A Delsarte–Yudin test of the cross-polytope in 12 dimensions as a ground state of 1/(r² + 1)² on S¹¹

N = 24 classical particles lie on the unit sphere in ℝ¹², and r is the chord between two. The energy E sums 1/(r² + 1)² over all 276 pairs, and E₀ is its minimum. The candidate is the vectors in ℝ¹² with 1 entry ±1 and any others 0, normalized.

Bounds are rounded outwards (lower ones down, upper ones up).

A vector that shares j nonzero positions with a given one, i of them with the opposite sign, can be chosen in C(1, j) C(j, i) C(11, 1 − j) 2^(1 − j) ways, and the inner product is j − 2i.

With t = x·y = 1 − r²/2, a pair has f(t) = 1/(3 − 2t)². The zonal polynomials of S¹¹ are P₁ = t, P₂ = (12t² − 1)/11, P₃ = (14t³ − 3t)/11, P₄ = (224t⁴ − 84t² + 3)/143, … Decimals are calculated from unrounded values, and then rounded.
t | partners n | f | P₂ | P₃ | P₄
−1 | 1 | 1/25 | 1 | −1 | 1
0 | 22 | 1/9 | −1/11 | 0 | 3/143
So E/N = ½ Σ n f = 559/450. The candidate's structure factors S_k = 1 + Σ n P_k are S₁ = 0, S₂ = 0, S₃ = 0, S₄ = 32/13, so it's a 3-design. Any configuration's S_k are sums of squares, and for h = Σ c_k P_k,
2E/N = 24c₀ − h(1) + Σ n (f − h) + Σ_(k≥1) c_k S_k.
A bound needs h ≤ f and c₁, c₂, … ≥ 0.

Equality needs h to touch f at each of the candidate's values of t, tangentially except at −1. That takes degree 2, which the design's strength covers. The divided differences of f at −1, 0, 0 are
order 0: 1/25, 1/9, 1/9
order 1: 16/225, 4/27
order 2: 52/675
Newton's products expand as
t + 1 = 1 + P₁
(t + 1)t = 1/12 + P₁ + (11/12) P₂
So h = 238/2025 + (4/27) P₁ + (143/2025) P₂. The slack f − h = (4/675)(t + 1)t²(27 − 13t)/(3/2 − t)² is nonnegative on [−1, 1).

Hence E₀/N ≥ (24c₀ − h(1))/2 = (24 × 238/2025 − 227/675)/2. Both slack sums vanish exactly on the candidate, so it is a ground state, and 1.242222 ≤ E₀/N ≤ 1.242223. Newton's products have no negative coefficient on P₁, P₂, …, so the proof works for every f with nonnegative derivatives: the candidate is universally optimal in Cohn and Kumar's sense.

Lower degrees give 1.206 (degree 1, contacts at −0.043).